Ca¹⁸⁺, lowest ³S state: a moment bootstrap for the energy, and which identities to add

Electrons 1 and 2 move around a fixed nucleus of charge 20. Their distances from it are a and b, and from each other u, and ∇ acts on the coordinates of both. E is the lowest level with orbital angular momentum 0 whose spatial wave function is antisymmetric in 1 and 2. In units of 1/20 bohr and 400 hartree
  H = −∇²/2 + V, with V = −1/a − 1/b + 1/(20u).
A large variational calculation gives E ≈ −0.615723 (computed), and the continuum for this symmetry starts at −0.5. The task is to prove a lower bound without a basis set.

Use Hylleraas's coordinates s = a + b, t = a − b and u. Let p = ab, and let c = (a² + b² − u²)/(2ab) be the cosine of the angle at the nucleus. So V = 1/(20u) − s/p, and the configurations are |t| ≤ u ≤ s. The lowest state is unique and has no nodes beyond those that its symmetry forces, so it is χ times a function of s, t and u that is even in t, where χ = st. As ∇²χ = 0, ∇²(χf) = χΔf, where Δf = ∇²f + 2∇χ·∇f/χ. Then
  |∇s|² = 2, |∇t|² = 2, |∇u|² = 2, ∇s·∇t = 0, ∇s·∇u = s(1 − c)/u, ∇t·∇u = t(1 + c)/u, Δs = 4/s + 2s/p, Δt = 4/t − 2t/p, Δu = 8/u.

Let ψ be the lowest state, ⟨X⟩ the mean of X with weight |ψ|², and g = ∇ ln(ψ/χ). For any function f, ⟨f(H − E)⟩ = 0, which after integrating by parts reads
  ⟨f|g|²/2 + f(V − E) − Δf/4⟩ = 0.
For any vector field Y, integrating by parts gives
  ⟨Y·g + div Y/2⟩ = 0,
where div includes the weight |χ|², so that div(h∇v) = ∇h·∇v + hΔv. Here Y and ∇f must stay bounded near the charges, have no jumps, and grow at most like a power, so that no boundary term is left. The bootstrap keeps a few of these identities, forgets that they come from a wave function, and allows any probability distribution of the configuration and of g that satisfies them. The bound is the lowest energy of any allowed distribution. An identity that this distribution already satisfies can't improve it alone. One that it violates may not either, if other distributions tie with it. To prove a bound, add the identities with multipliers, so that f and Y become sums, and κ multiplies the virial theorem, ⟨|g|²/2 − V′/2⟩ = 0, where V′ is the derivative of V with respect to a dilation, which multiplies each term by its degree in length. Completing the square in g gives
  ⟨f(V − E) − κV′/2 − Δf/4 + div Y/2 − |Y|²/(2(f + κ))⟩ ≤ 0, provided that f ≥ 0 and f + κ ≥ 0.
So if the function in these brackets is nowhere negative with E₀ in place of E, then (E − E₀)⟨f⟩ ≥ 0, and E ≥ E₀. “Proved” means that this was verified rigorously for all configurations by Bernstein subdivision. Proved bounds are rounded down, and the gaps and their percentages come from the bounds and E as printed. Limits are for ε → 0⁺, and a vanishing probability can still add to a mean that is large there. The distributions are rounded, so they meet even the kept identities only to within about 3% of their terms.

Each round scans a list of 17 simple identities for single additions, taking each f with its matching Y. It also looks for groups, by adding all the identities up to some degree and, if they gain, dropping the least useful in turn. It sets aside additions that gain too little, are numerically doubtful, or would bring more than 8 new identities or 20 in all. Of the rest it keeps the one with the largest estimate of ln(old gap/new gap)/(n + 1), even if another has a better bound. Here n is the number of identities added, and the gap is to the computed E. Any other additions shown are picked afterwards, and only if their bounds are worse and don't nearly tie. The tests on the distributions also come afterwards, and play no part in the choice.

Start with (1) and (2):
  (1) f = 1: ⟨|g|²⟩/2 + ⟨1/u⟩/20 − ⟨s/p⟩ − E = 0.
  (2) Y = ∇s: ⟨∇s·g⟩ + 2⟨1/s⟩ + ⟨s/p⟩ = 0.
With f = 1 and Y = ∇s, E ≥ −1 is proved, which leaves a gap of 0.38 to the computed E.
The allowed distribution with the lowest energy is about this one (computed), which no wave function has:
  probability 1 at s = 1/ε, t = 0, u = 1/ε (both far away, in line on opposite sides of the nucleus), with g = −∇s
  probability ε at s = 5 + ε, t = 5, u = 5 (electron 2 at the nucleus, in line on the same side of the nucleus), with g = −∇s

Round 1. Some of the candidate identities, tested on this distribution with E = −1:
  (3) f = s²: ⟨s²|g|²⟩/2 − 3 + ⟨s²/u⟩/20 − ⟨s²/p⟩ − ⟨s³/p⟩ − E⟨s²⟩ = 0.
    Here the left side tends to +∞.
  (4) Y = s²∇s: ⟨s²∇s·g⟩ + 4⟨s⟩ + ⟨s³/p⟩ = 0.
    Here the left side tends to −∞.
  (5) Y = ∇u: ⟨∇u·g⟩ + 4⟨1/u⟩ = 0.
    Here the left side is −2.00 + 0 ≈ −2.00.
  (6) Y = tu∇t: ⟨tu∇t·g⟩ + ⟨t²(1 + c)/u⟩/2 + 3⟨u⟩ − ⟨t²u/p⟩ = 0.
    Here the left side tends to +∞.
  (7) The virial theorem, from ⟨[H, G]⟩ = 0 for the generator G of dilations: ⟨|g|²⟩/2 + ⟨1/u⟩/40 − ⟨s/p⟩/2 = 0.
    Here the left side is 1.00 + 0 − 1.00 ≈ 0.00.
Adding identities to those kept so far would give (computed):
  (5): no gain (meaning under about 1% of what is left to gain)
  (3), (4) and (6): E ≥ −0.69
  (7): no gain
Keep (3), (4) and (6). Leaving one of them out would give, for example (computed):
  (3) and (4) alone: no gain
  (3) and (6) alone: no gain
With f = 1 + 0.015s² and Y = (1.06 + 0.01s²)∇s − 0.0074tu∇t, E ≥ −0.689 is proved, which leaves a gap of 0.073.
The allowed distribution with the lowest energy is about this one (computed), which no wave function has:
  probability 1 at s = 7.33, t = 5.87, u = 5.87 (in line on the same side of the nucleus), with g = −0.884∇s + 0.14∇t
  probability 10ε⁴ at s = 1/ε² + 1/ε, t = 1/ε², u = 1/ε² (both far away, in line on the same side of the nucleus), with g = −0.667∇s + 0.493∇t

Round 2. Some of the candidate identities, tested on this distribution with E = −0.689:
  (5) as above.
    Here the left side is 0.280 + 0.681 ≈ 0.961.
  (8) f = u: ⟨u|g|²⟩/2 − 2⟨1/u⟩ + 1/20 − ⟨su/p⟩ − E⟨u⟩ = 0.
    Here the left side is 4.70 − 0.34 + 0.05 − 8.93 + 4.04 ≈ −0.48.
  (7) as above.
    Here the left side is 0.801 + 0.004 − 0.761 ≈ 0.044.
  (9) f = s: ⟨s|g|²⟩/2 − ⟨1/s⟩ + ⟨s/u⟩/20 − ⟨s/p⟩/2 − ⟨s²/p⟩ − E⟨s⟩ = 0.
    Here the left side is 5.9 − 0.1 + 0.06 − 0.8 − 11.2 + 5.1 ≈ −1.0.
Adding identities to those kept so far would give (computed):
  (7): E ≥ −0.680
  (5), (7), (8) and (9): E ≥ −0.643
  (5): E ≥ −0.679
Keep (5), (7), (8) and (9). Leaving one of them out would give, for example (computed):
  (5), (7) and (8) alone: E ≥ −0.670
  (5), (8) and (9) alone: E ≥ −0.656
With f = 1 − 1.3s + 0.84u + 0.477s², Y = (3.87 + 0.36s²)∇s − 0.129tu∇t + 0.5∇u and κ = 7, E ≥ −0.644 is proved, which leaves a gap of 0.028.
The allowed distribution with the lowest energy is about this one (computed), which no wave function has:
  probability 0.518 at s = 5.68, t = 3.96, u = 5.68 (in line on opposite sides of the nucleus), with g = −0.745∇s + 0.14∇t − 0.024∇u
  probability 0.43 at s = 9.87, t = 7.94, u = 7.94 (in line on the same side of the nucleus), with g = −0.806∇s + 0.17∇t − 0.01∇u
  probability 0.052 at s = 8.9, t = 2.6, u = 2.6 (in line on the same side of the nucleus), with g = −0.89∇s + 0.024∇t − 0.014∇u
  probability 2.3ε⁴ at s = 1/ε² + 1/ε, t = 1/ε², u = 1/ε² (both far away, in line on the same side of the nucleus), with g = −0.755∇s + 0.27∇t
  probability 0.032ε at s = 0.5 + ε, t = 0.5, u = 0.5 (electron 2 at the nucleus, in line on the same side of the nucleus), with g = −0.502∇s + 0.0041∇t − 0.063∇u

Round 3. Some of the candidate identities, tested on this distribution with E = −0.644:
  (10) Y = s²∇u: ⟨s²∇u·g⟩ + ⟨s²(5 − c)/u⟩ = 0.
    Here the left side is −11.0 + 45.1 ≈ 34.1.
  (11) Y = u∇s: ⟨u∇s·g⟩ + ⟨s(1 − c)/u⟩/2 + 2⟨u/s⟩ + ⟨su/p⟩ = 0.
    Here the left side is −10.3 + 0.5 + 1.8 + 8.1 ≈ 0.1.
  (12) Y = su∇s: ⟨su∇s·g⟩ + ⟨s²(1 − c)/u⟩/2 + 3⟨u⟩ + ⟨s²u/p⟩ = 0.
    Here the left side is −85.6 + 2.9 + 19.5 + 62.2 ≈ −1.0.
  (13) Y = u²∇u: ⟨u²∇u·g⟩ + 6⟨u⟩ = 0.
    Here the left side is −15.8 + 38.9 ≈ 23.1.
  (14) Y = t²∇s: ⟨t²∇s·g⟩ + 2⟨t²/s⟩ + ⟨st²/p⟩ = 0.
    Here the left side is −60.3 + 8.4 + 42.5 ≈ −9.4.
  (15) Y = u∇u: ⟨u∇u·g⟩ + 5 = 0.
    Here the left side is −3.43 + 5.00 ≈ 1.57.
Adding identities to those kept so far would give (computed):
  (10): E ≥ −0.6400
  (11): E ≥ −0.6418
  (12): no gain
  (13): E ≥ −0.6411
  (14): E ≥ −0.6372
  (10) and (14): E ≥ −0.6341
  (15): E ≥ −0.6417
Keep (10) and (14). With f = 1 − 1.6s + u + 0.672s², Y = (5.32 + 0.525s² − 0.03t²)∇s − 0.188tu∇t + (0.432 + 0.006s²)∇u and κ = 10, E ≥ −0.6347 is proved, which leaves a gap of 0.019.
One more round was tried, but did not end in a better proved bound.

With 11 identities, the gap is 4.9% of the first one, and 16% of the binding energy.